Blume–Emery–Griffiths model on the simple cubic lattice, with J₁, J₃, K₁, h and D

The infinite simple cubic lattice consists of the integer points (x, y, z), with metric R² = x² + y² + z². Each site has a spin S = 0 or ±1, and H = Σ J SᵢSⱼ + Σ K Sᵢ²Sⱼ² + Σ D Sᵢ² − Σ h Sᵢ, counting each pair once, with couplings labelled by symmetry class.

class | R² | example | pairs per site
1 | 1 | (0,0,0) to (1,0,0) | 3
3 | 3 | (0,0,0) to (1,1,1) | 4

Bound the ground-state energy per site, E₀, for (J₁, J₃, K₁, h, D) = (10, −5, 2, 19, 21), (4, −2, 3, 3, 4), (3, −2, 1, 13, 1), (3, −1, 1, 15, 2), (3, −1, 3, 2, 4), (−20, 5, 18, 16, 5) and (−12, 4, 13, 9, 1).

With spatial averages M = ⟨S⟩, Q = ⟨S²⟩, C = ⟨SᵢSⱼ⟩ and X = ⟨Sᵢ²Sⱼ²⟩, the energy per site is E = 3J₁C₁ + 4J₃C₃ + 3K₁X₁ − hM + DQ. An inequality that holds in every state of a small cluster can be averaged over all the cluster's symmetry images. That makes it a linear constraint on these moments in any configuration, periodic or not. Below, a, b, c, … are the values on a cluster's sites, in order, and brackets give the classes of their pairs. Each step adds a constraint that the last optimum violates, and minimizes E again. The steps were picked from a wider search, with the final certificate known.

For (10, −5, 2, 19, 21), E = −19M + 21Q + 30C₁ − 20C₃ + 6X₁. Term by term, E ≥ −69 at the moments (M, Q, C₁, C₃, X₁) = (1, 0, −1, 1, 0).
On the site a (0,0,0), the integer N = a has ⟨N⟩ = M and ⟨N²⟩ = Q, so N(N−1) ≥ 0 gives L₁ = −M + Q ≥ 0. It was −1 at the last optimum; now linear programming gives E ≥ −50 at (0, 0, −1, 1, 0).
On (0,0,0), (1,0,0) [in class 1], (a+b)(a+b−1) ≥ 0 gives L₂ = −M + Q + C₁ ≥ 0. It was −1; now E ≥ −31 at (−1, 0, −1, 1, 0).
On (0,0,0), (1,1,1) [in class 3], (b−a)(b−a−1) ≥ 0 gives L₃ = Q − C₃ ≥ 0. It was −1; now E ≥ −29 at (0, 1, −1, 1, 0).
On the sites of L₂, −a² − b² + a²b² ≥ −1 in all 3² states, so L₄ = 1 − 2Q + X₁ ≥ 0. It was −1; now E ≥ −23 at (0, 1, −1, 1, 1).
On the tetrahedron a (0,0,0), b (1,0,0), c (1,1,0), d (0,0,1), add these lines, whose means follow the arrows:
  −(c + d) − 2(a + b) → −6M
  c² + d² − 2(a² + b²) → −2Q
  2(ab + ad + bc) → 6C₁
  −4cd → −4C₃
  2(a²b² + a²d² + b²c²) → 6X₁
Over 3⁴ states the least sum is −4, so L₅ = 2 − 3M − Q + 3C₁ − 2C₃ + 3X₁ ≥ 0. It was −1; now E ≥ −20 at (−1/6, 5/6, −1, 5/6, 1).
On the sites of L₂, (a+b)(a+b+1) ≥ 0 gives L₆ = M + Q + C₁ ≥ 0. It was −1/3; now E ≥ −109/6 at (0, 5/6, −5/6, 5/6, 1).
On a (0,0,0), b (1,0,0), c (0,1,0), d (0,0,1), e (1,1,1) [ab, ac, ad in class 1; bc, bd, be, cd, ce, de in a further class 2, with R² = 2; ae in 3], N = 2a+b+c+d−e has ⟨N⟩ = 4M and ⟨N²⟩ = 8Q + 12C₁ − 4C₃, so N(N−1) ≥ 0 gives L₇ = −M + 2Q + 3C₁ − C₃ ≥ 0. It was −5/3; now E ≥ −9 at (5/6, 5/6, 0, 5/6, 1).
On the sites of L₇, N = 2a+b+c+d−e has ⟨N⟩ = 4M and ⟨N²⟩ = 8Q + 12C₁ − 4C₃, so (N−1)(N−2) ≥ 0 gives L₈ = 1 − 6M + 4Q + 6C₁ − 2C₃ ≥ 0. It was −7/3; now E ≥ −6 at (1/4, 3/4, −1/6, 3/4, 1/2).
The certificate is E + 6 = (17/2)L₃ + (3/2)L₄ + (3/2)L₅ + (11/2)L₇ + (3/2)L₈, in which no term is negative. From above, a search of periodic cells suggests S = −1 at (0,0,0); S = 0 at (0,0,1); otherwise S = +1, with periods (1,1,1), (1,−1,1), (−1,1,1) (4-site cell). Per cell SᵢSⱼ sums to −2 over 12 and 12 over 16 pairs, which matches the optimum, so E₀ = −6.
Relative to the ordering energy (a uniformly random configuration’s energy minus this one’s), 50/3 + 6 = 68/3, the gap went 278%, 194%, 110%, 101%, 75%, 62%, 54%, 13%, 0, and dropping one constraint reopens it to 25% (L₃), 1.1% (L₄), 3.3% (L₅), 21% (L₇) or 13% (L₈). For general couplings the multipliers are (−J₁ − 12J₃ − 6K₁ − D)/2 on L₃, (3J₁ − 12J₃ − 12K₁ − 3D)/2 on L₄, (4J₃ + 6K₁ + D − J₁)/2 on L₅, (3J₁ − h)/2 on L₇ and (h − 4J₃ − 6K₁ − D)/4 on L₈. Varying h alone, the proof holds for 13 ≤ h ≤ 30.

For (4, −2, 3, 3, 4), E = −3M + 4Q + 12C₁ − 8C₃ + 9X₁. With L₁ to L₈, E ≥ −17/4 at (−1/4, 1/2, −1/4, 1/2, 0).
On the sites of L₂, ab + a²b² ≥ 0 in all 3² states, so L₉ = C₁ + X₁ ≥ 0. It was −1/4; now E ≥ −37/12 at (1/12, 7/12, −1/6, 7/12, 1/6).
On the tetrahedron a (0,0,0), b (1,0,0), c (1,1,0), d (0,0,1) [ab, ad, bc in 1; cd in 3], −a² − b² − cd + a²b² + a²d² + b²c² ≥ −1 in all 3⁴ states, so L₁₀ = 1 − 2Q − C₃ + 3X₁ ≥ 0. It was −1/4; now E ≥ −8/3 at (−1/3, 2/3, −1/3, 2/3, 1/3).
On the sites of L₇, N = 2a+b+c+d−e has ⟨N⟩ = 4M and ⟨N²⟩ = 8Q + 12C₁ − 4C₃, so N(N+1) ≥ 0 gives L₁₁ = M + 2Q + 3C₁ − C₃ ≥ 0. It was −2/3; now E ≥ −5/2 at (0, 1/2, −1/6, 1/2, 1/6).
The certificate is E + 5/2 = 2L₃ + (13/4)L₇ + (3/2)L₉ + (5/2)L₁₀ + (1/4)L₁₁. Take S = −1 at (0,0,0); S = +1 at (0,0,1); otherwise S = 0, with periods (1,1,1), (1,−1,1), (−1,1,1) (4-site cell). Per cell SᵢSⱼ sums to −2 over 12 and 8 over 16 pairs, which matches the optimum, so E₀ = −5/2.
Relative to the ordering energy, 20/3 + 5/2 = 55/6, the gap went 19%, 6.4%, 1.8%, 0, and dropping one constraint reopens it to 16% (L₃), 7.9% (L₇), 1.8% (L₉), 6.4% (L₁₀) or 1.8% (L₁₁). As C₁ = −1/6 − (2/3)L₃ + (1/4)L₇ − (1/2)L₉ + (1/6)L₁₀ + (1/4)L₁₁, any configuration within ε of E₀ has −1/6 − (1/3)ε ≤ C₁ ≤ −1/6 + ε.

For (3, −2, 1, 13, 1), E = −13M + Q + 9C₁ − 8C₃ + 3X₁. With L₁ to L₁₁, E ≥ −25/2 at (1, 1, 1/2, 1, 1).
On the sites of L₂, (a+b−1)(a+b−2) ≥ 0 gives L₁₂ = 1 − 3M + Q + C₁ ≥ 0. It was −1/2; now E ≥ −23/2 at (3/4, 1, 1/4, 1, 1).
On the sites of L₂, −a − b + a² + b² + ab − a²b² ≥ 0 in all 3² states, so L₁₃ = −2M + 2Q + C₁ − X₁ ≥ 0. It was −1/4; now E ≥ −21/2 at (1/2, 1, 0, 1, 1).
The certificate is E + 21/2 = (11/3)L₃ + 7L₄ + (5/6)L₈ + 4L₁₃ + (8/3)(1 − C₃). Take S = −1 at (0,0,0); otherwise S = +1, with periods (1,1,1), (1,−1,1), (−1,1,1) (4-site cell). Per cell SᵢSⱼ sums to 0 over 12 and 16 over 16 pairs, which matches the optimum, so E₀ = −21/2.
Relative to the ordering energy, 2 + 21/2 = 25/2, the gap went 16%, 8.0%, 0, and dropping one constraint reopens it to 4.9% (L₃), 10% (L₄), 4.0% (L₈) or 8.0% (L₁₃). For general couplings the multipliers are (18K₁ + 2h + 3D − 12J₁)/3 on L₃, 3K₁ + h − 3J₁ on L₄, (6J₁ − h)/6 on L₈, h − 3J₁ on L₁₃ and (6J₁ − 12J₃ − 18K₁ − h − 3D)/3 on (1 − C₃). Varying h alone, the proof holds for 9 ≤ h ≤ 18. Above 18 the structure is beaten by S = +1 everywhere, with moments (1, 1, 1, 1, 1).

For (3, −1, 1, 15, 2), E = −15M + 2Q + 9C₁ − 4C₃ + 3X₁. With L₁ to L₁₃, E ≥ −22/3 at (2/3, 2/3, 1/3, 2/3, 1/3).
On a (0,0,0), b (1,0,0), c (0,1,0), d (1,1,0), e (0,0,1), add:
  −2(a + d) − 3(b + c) → −10M
  2e² − (b² + c²) − 2a² → −2Q
  2(bd + cd) + ab + ac + ae → 7C₁
  −4de → −4C₃
  a²b² + a²c² + a²e² + b²d² + c²d² → 5X₁
  2bc − (be + ce) → 0, in class 2
Over 3⁵ states the least sum is −6, so L₁₄ = 6 − 10M − 2Q + 7C₁ − 4C₃ + 5X₁ ≥ 0. It was −2/3; now E ≥ −27/4 at (3/4, 3/4, 1/2, 3/4, 1/2).
The certificate is E + 27/4 = (1/2)L₃ + L₄ + (1/2)L₁₂ + (19/8)L₁₃ + (7/8)L₁₄. Take S = 0 at (0,0,0); otherwise S = +1, with periods (1,1,1), (1,−1,1), (−1,1,1) (4-site cell). Per cell SᵢSⱼ sums to 6 over 12 and 12 over 16 pairs, which matches the optimum, so E₀ = −27/4.
Relative to the ordering energy, 8/3 + 27/4 = 113/12, the gap went 6.2%, 0, and dropping one constraint reopens it to 0.88% (L₃), 1.3% (L₄), 7.3% (L₁₃) or 6.2% (L₁₄). Dropping just L₁₂ costs nothing. The simpler choice of S = +1 where x + y + z ≡ 0 mod 2; otherwise S = 0 (2-site cell) has moments (1/2, 1/2, 0, 0, 0), so the certificate's nonzero term is L₃ = 1/2, and it lies (1/2)·(1/2) = 1/4 above the lower bound.

For (3, −1, 3, 2, 4), E = −2M + 4Q + 9C₁ − 4C₃ + 9X₁. With L₁ to L₁₄, E ≥ −5/9 at (5/18, 1/3, 0, 1/3, 0).
On the sites of L₁₄, add:
  −2(b + c) → −4M
  2e² − 2a² → 0
  bd + cd → 2C₁
  −4de → −4C₃
  2(a²b² + a²c² + a²e² + b²d² + c²d²) → 10X₁
  2bc − (be + ce) → 0, in class 2
Over 3⁵ states the least sum is −2, so L₁₅ = 1 − 2M + C₁ − 2C₃ + 5X₁ ≥ 0. It was −2/9; now E ≥ −1/2 at (1/4, 1/4, 0, 1/4, 0).
The certificate is E + 1/2 = 3L₃ + (1/4)L₈ + (29/4)L₉ + (1/4)L₁₅ + (1/2)X₁. Take S = +1 at (0,0,0); otherwise S = 0, with periods (1,1,1), (1,−1,1), (−1,1,1) (4-site cell). Per cell SᵢSⱼ sums to 0 over 12 and 4 over 16 pairs, which matches the optimum, so E₀ = −1/2.
Relative to the ordering energy, 20/3 + 1/2 = 43/6, the gap went 0.78%, 0, and dropping one constraint reopens it to 7.0% (L₃), 7.0% (L₉) or 0.78% (L₁₅). Dropping just L₈ costs nothing. As C₁ = L₉ − X₁, any configuration within ε of E₀ has −2ε ≤ C₁ ≤ (4/29)ε.

For (−20, 5, 18, 16, 5), E = −16M + 5Q − 60C₁ + 20C₃ + 54X₁. With L₁ to L₁₅, E ≥ −171/2 at (1/2, 1/2, 1, −1, 0).
On the sites of L₃, (a+b)(a+b−1) ≥ 0 gives L₁₆ = −M + Q + C₃ ≥ 0. It was −1; now E ≥ −139/2 at (−1/2, 1/2, 1, −1, 0).
On the sites of L₂, −ab + a²b² ≥ 0 in all 3² states, so L₁₇ = −C₁ + X₁ ≥ 0. It was −1; now E ≥ −21 at (0, 1, 1, −1, 1).
On the tetrahedron a (0,0,0), b (1,0,0), c (0,1,0), d (1,1,1) [ab, ac in 1; bc, bd, cd in 2; ad in 3], N = 3a−2b−2c+d has ⟨N⟩ = 0 and ⟨N²⟩ = 18Q − 24C₁ + 6C₃, so N(N−1) ≥ 0 gives L₁₈ = 3Q − 4C₁ + C₃ ≥ 0. It was −2; now E ≥ −62/5 at (4/5, 4/5, 3/5, 0, 3/5).
On the sites of L₃, −a − b + ab ≥ −1 in all 3² states, so L₁₉ = 1 − 2M + C₃ ≥ 0. It was −3/5; now E ≥ −85/7 at (2/7, 5/7, 3/7, −3/7, 3/7).
On a (0,0,0), b (1,0,0), c (0,1,0), d (1,1,0), e (0,0,1), f (1,0,1), add:
  −(c + d + e + f) → −4M
  −2(a² + b²) → −4Q
  −2(ab + ac + ae + bd + bf) − 4(cd + ef) → −18C₁
  4(cf + de) → 8C₃
  2(a²b² + c²d² + e²f²) + a²c² + a²e² + b²d² + b²f² → 10X₁
  ad + af + bc + be − 2(ce + df) → 0, in class 2
Over 3⁶ states the least sum is −8, so L₂₀ = 4 − 2M − 2Q − 9C₁ + 4C₃ + 5X₁ ≥ 0. It was −10/7; now E ≥ −19/2 at (−1/2, 1/2, 0, −1, 0).
On the sites of L₂₀, add:
  −2(c² + d² + e² + f²) − 4(a² + b²) → −16Q
  −(ab + ac + ae + bd + bf) → −5C₁
  2(cf + de) → 4C₃
  3(a²c² + a²e² + b²d² + b²f²) + 2(c²d² + e²f²) + a²b² → 17X₁
Over 3⁶ states the least sum is −8, so L₂₁ = 8 − 16Q − 5C₁ + 4C₃ + 17X₁ ≥ 0. It was −4; now E ≥ −75/8 at (3/8, 5/8, 1/4, −1/4, 1/4).
The certificate is E + 75/8 = (11/8)L₄ + (97/8)L₁₆ + (1357/32)L₁₇ + (31/16)L₂₀ + (1/32)L₂₁. Take S = −1 at (0,0,0); S = 0 at (1,0,0), (0,1,0), (0,0,1); otherwise S = +1, with periods (2,0,0), (0,2,0), (0,0,2) (8-site cell). Per cell SᵢSⱼ sums to 6 over 24 and −8 over 32 pairs, which matches the optimum, so E₀ = −75/8.
Relative to the ordering energy, 82/3 + 75/8 = 881/24, the gap went 207%, 164%, 32%, 8.2%, 7.5%, 0.34%, 0, and dropping one constraint reopens it to 19% (L₁₆), 33% (L₁₇), 7.5% (L₂₀) or 0.34% (L₂₁). Dropping just L₄ costs nothing. The simpler choice of S = −1 at (0,0,0); S = +1 at (0,1,1); otherwise S = 0, with periods (1,0,0), (0,2,0), (0,0,2) (4-site cell) has moments (0, 1/2, 1/6, −1/2, 1/6), so the certificate's nonzero terms are L₄ = 1/6 and L₂₀ = 1/3, and it lies (11/8)·(1/6) + (31/16)·(1/3) = 7/8 above the lower bound.

For (−12, 4, 13, 9, 1), E = −9M + Q − 36C₁ + 16C₃ + 39X₁. With L₁ to L₂₁, E ≥ −57/7 at (−3/7, 5/14, 1/14, −11/14, 1/14).
On the sites of L₃, (a+b)(a+b+1) ≥ 0 gives L₂₂ = M + Q + C₃ ≥ 0. It was −6/7; now E ≥ −138/19 at (0, 10/19, 4/19, −10/19, 4/19).
On the sites of L₂₀, add:
  −4(a² + b²) → −8Q
  −(cd + ef) − 2(ab + ac + ae + bd + bf) → −12C₁
  4(cf + de) → 8C₃
  2(a²b² + a²c² + a²e² + b²d² + b²f²) + c²d² + e²f² → 12X₁
Over 3⁶ states the least sum is −8, so L₂₃ = 2 − 2Q − 3C₁ + 2C₃ + 3X₁ ≥ 0. It was −2/19; now E ≥ −7 at (0, 1/2, 1/6, −1/2, 1/6).
The certificate is E + 7 = (19/2)L₁₆ + (109/4)L₁₇ + (1/4)L₂₁ + (1/2)L₂₂ + (5/2)L₂₃. Take S = −1 at (0,0,0); S = +1 at (0,1,1); otherwise S = 0, with periods (1,0,0), (0,2,0), (0,0,2) (4-site cell). Per cell SᵢSⱼ sums to 2 over 12 and −8 over 16 pairs, which matches the optimum, so E₀ = −7.
Relative to the ordering energy, 18 + 7 = 25, the gap went 4.6%, 1.1%, 0, and dropping one constraint reopens it to 15% (L₁₆), 24% (L₁₇), 2.0% (L₂₁), 1.3% (L₂₂) or 1.1% (L₂₃). For general couplings the multipliers are (3J₁ + 4J₃ + 3K₁ + 2h + D)/4 on L₁₆, (10K₁ + 3D − 2J₁ − 12J₃)/4 on L₁₇, (J₁ + K₁)/4 on L₂₁, (3J₁ + 4J₃ + 3K₁ − 2h + D)/4 on L₂₂ and (4J₃ − 5J₁ − 5K₁ − D)/4 on L₂₃. Varying h alone, the proof holds for −10 ≤ h ≤ 10.

The searches whose results were kept took 0.8 s.